Is there a gap in a qutrit chain with the moves 012 ↔ 210 and 021 ↔ 102?

Each site of an infinite chain has the states |0⟩, |1⟩, |2⟩, and H = Σhᵢ, where hᵢ acts on 3 consecutive sites as P₁ + P₂ + 2P₃, with orthogonal projectors on
P₁: |012⟩ + |210⟩
P₂: 3|021⟩ − |102⟩
P₃: the span of |122⟩, |211⟩
Bound Δ, the infimum of the positive spectrum over all finite defects and domain walls between zero-energy states.

Lower bounds on the levels εₘ are rounded down.

The moves conserve the counts N(1) and N(2). Up to period 3, the repeating patterns on which no term acts are 0, 1, 2, 01, 02, 12, 001, 002, 011 and 022.

On 4 sites, h₁+h₂ splits the strings on which it acts into connected classes:
0012 0210 1020: [[5,5,0], [5,14,−3], [0,−3,1]]/10, characteristic polynomial x(20x² − 40x + 11), eigenvalues 0, (10 − 3√5)/10, (10 + 3√5)/10
0021 0102 (and 5 more with this spectrum): [[9,−3], [−3,1]]/10, eigenvalues 0, 1
0122 2021 2102: [[25,0,5], [0,9,−3], [5,−3,6]]/10, characteristic polynomial 20x³ − 80x² + 79x − 18, eigenvalues 0.328, 1.05, 2.63
0211 1021 1102: [[29,−3,0], [−3,10,−3], [0,−3,1]]/10, characteristic polynomial 100x³ − 400x² + 311x − 2, eigenvalues 0.00648, 1.05, 2.95
1122 (and 9 more with this spectrum): 2

On 5 sites, h₁+h₂+h₃ has these lowest classes:
00122 02021 02102 10202: [[25,0,5,0], [0,9,−3,0], [5,−3,15,−3], [0,0,−3,1]]/10, characteristic polynomial 100x⁴ − 500x³ + 741x² − 332x + 9, eigenvalues 0.0289, 0.774, 1.48, 2.72
00211 01021 01102 (and 1 more with this spectrum): [[29,−3,0], [−3,10,−3], [0,−3,1]]/10, characteristic polynomial 100x³ − 400x² + 311x − 2, eigenvalues 0.00648, 1.05, 2.95
01220 20012 20210 21020: [[25,0,0,5], [0,5,5,0], [0,5,14,−3], [5,0,−3,6]]/10, characteristic polynomial 20x⁴ − 100x³ + 150x² − 70x + 9, eigenvalues 0.211, 0.483, 1.68, 2.63
02110 10012 10210 11020: [[29,0,−3,0], [0,5,5,0], [−3,5,15,−3], [0,0,−3,1]]/10, characteristic polynomial 100x⁴ − 500x³ + 661x² − 172x + 1, eigenvalues 0.00595, 0.335, 1.69, 2.97
02111 10211 11021 11102: [[29,−3,0,0], [−3,30,−3,0], [0,−3,10,−3], [0,0,−3,1]]/10, characteristic polynomial 50x⁴ − 350x³ + 751x² − 463x + 3, eigenvalues 0.00655, 1.05, 2.67, 3.28
02122 10222: [[29,−3], [−3,1]]/10, characteristic polynomial 5x² − 15x + 1, eigenvalues (15 − √205)/10, (15 + √205)/10

Lower bounds. Let εₘ be the least nonzero level of m consecutive terms with open ends. Terms more than 2 apart commute, so their products are ≥ 0, and ‖h‖ ≤ 2. Squaring the block and adding its translates, as Knabe did, then gives Δ ≥ (mεₘ − 2² × 2)/(m − 2), which no length below makes positive. A semidefinite program also looks for a γ for which H² − γH splits into positive m-term pieces and positive distant products, so Δ ≥ γ.
m | largest matrix | εₘ ≥ | in the class of | unknowns in the program | γ | seconds
3 | 4 | 0.00594 | 02110 | 31 | fails (≈ −0.51) | 0.07
4 | 8 | 0.00594 | 002110 | 156 | fails (≈ −0.37) | 0.2
5 | 13 | 0.00547 | 0211010 | – | not run | 0.2
6 | 19 | 0.00547 | 00211010 | – | not run | 0.5

Upper bounds. H maps a finite defect in such patterns only to other shapes and positions of it, and any positive level among these is at least Δ (z is the Bloch phase per step, tried at ±1). A search of hundreds of defects for low levels gave these examples:
- …111 02 111… only hops, in steps of 1. On it 10H = 30 − 3z − 3z⁻¹. At z = 1 this is 12/5.
- …111 222… cannot move. On it H = 2.
- …0101 2 1010… only hops, in steps of 2. On it 2H = 2 + z + z⁻¹. Its rank is 0 at z = −1 but 1 at z = 1. So a band rises continuously from zero, as about 2.0 times the squared change in wave number.

Hence Δ = 0, and no block of any length could give a positive bound.